The first gap of a non-separable two-dimensional optical lattice, without searching the zone

An atom in the infinite continuum has H = −(∂x² + 0.75∂y²) + V, of period 2π in each coordinate, with

V = −1.5 C₁ − 1.5 C₂ − 0.3 C₃ − 0.4 C₄ − 0.4 C₅
C₁ = cos x
C₂ = cos y
C₃ = cos x cos y
C₄ = cos 2y
C₅ = cos x cos 2y

All quantities are dimensionless, and Eₙ(k) is the nth Bloch level. Bound Δ = min E₂(k) − max E₁(k).

Bounds are rounded outwards (lower ones down, upper ones up). Percentages and bounds on Δ come from the printed numbers.

First compare with separable potentials. For factors in [−1, 1], a product falls short of 1 by at most the sum of their shortfalls, and is at most the mean of their squares. Both bounds are exact at the origin:

−1 + cos x + cos y ≤ C₃ ≤ 1/2 + (1/4) cos 2x + (1/4) cos 2y
−1 + cos x + cos 2y ≤ C₅ ≤ 1/2 + (1/4) cos 2x + (1/4) cos 4y
V ≥ V₋ = −0.35 − 1.5 cos x − 0.175 cos 2x − 1.5 cos y − 0.475 cos 2y − 0.1 cos 4y
V ≤ V₊ = 0.7 − 2.2 cos x − 1.8 cos y − 0.8 cos 2y

Their bands are sums of one-dimensional bands, whose edges are periodic or antiperiodic levels. Leaving out the constants:

axis | V₋: band 1 starts above | V₋: band 2 starts above | V₊: band 1 ends below
x | −0.758 | 0.686 | −1.216
y | −0.988 | 0.601 | −1.378

So E₁ ≤ 0.7 − 1.216 − 1.378 = −1.894 and, exciting along x, E₂ ≥ −0.35 + 0.686 − 0.988 = −0.652. That proves Δ ≥ 1.242.

Next put walls at x, y = ±π. Every Bloch state is allowed by free (Neumann) walls, and every state within hard (Dirichlet) walls obeys any Bloch condition. So at all k, E₂ is at least the second free level N₂, and E₁ at most the first hard level D₁. The box's states separate by parity. Term by term, V ≥ v = −(1.5×1 + 1.5×1 + 0.3×1 + 0.4×1 + 0.4×1) = −4.1.

The factor cosⁿ(x/2) vanishes on the walls, and has ⟨−∂x²⟩ = n²/(8n − 4) and ⟨cos hx⟩ = n!²/[(n − h)!(n + h)!]. The product with n = 3 and 5 has kinetic energy 9/20 + 25/48, and ⟨C₁⟩ = 3/4, ⟨C₂⟩ = 5/6, ⟨C₃⟩ = 5/8, ⟨C₄⟩ = 10/21 and ⟨C₅⟩ = 5/14. So D₁ ≤ −1.925, which with the bound from V₋ gives Δ ≥ 1.273.

N₂ is the least of the second all-even free level and the other parities' lowest ones.

In large bases of sines and cosines, Ritz's method and a Schur complement, with V ≥ −4.1 on the omitted functions, give:

walls | first function | its energy | lowest level | second level
free | 1 | 0 | [−1.965, −1.964] | [0.597, 0.598]
free | sin(y/2) | 0.9375 | [−0.102, −0.101] | –
free | sin(x/2) | 1 | [−0.36100, −0.36099] | –
free | sin(x/2) sin(y/2) | 1.8625 | [1.195, 1.196] | –
hard | cos(x/2) cos(y/2) | −1.1375 | [−1.95748, −1.95747] | –

So N₂ ≥ −0.36100, from the sin(x/2) level, D₁ ≤ −1.95747, and Δ ≥ 1.59647. Conversely, E₂ ≤ −0.36099 at k = (1/2, 0) and E₁ ≥ −1.95748 at (1/2, 1/2), so Δ ≤ 1.59649. Reflected in the walls, a box's states are Bloch states, and here the walls lose nothing within the precision. Smaller bases, with at least one function for each level, fall short of that upper bound on Δ as follows.

kinetic energy up to | free functions | N₂ ≥ | D₁ ≤ | Δ ≥ | relative shortfall | time
1 | 7 | −3.17 | −1.13 | −2.04 | 228% | 21 ms
2.5 | 13 | −1.88 | −1.79 | −0.09 | 106% | 42 ms
5 | 24 | −0.57 | −1.92 | 1.35 | 15% | 19 ms
10 | 44 | −0.3617 | −1.9554 | 1.5937 | 0.17% | 27 ms
20 | 82 | −0.36100 | −1.95746 | 1.59646 | 0.0019% | 15 ms

Moving one pair of walls to 0 and 2π gives N₂ ≥ −1.959 and D₁ ≤ −0.358 for x; N₂ ≥ −1.964 and D₁ ≤ −0.087 for y. Each of these fails to separate the bands.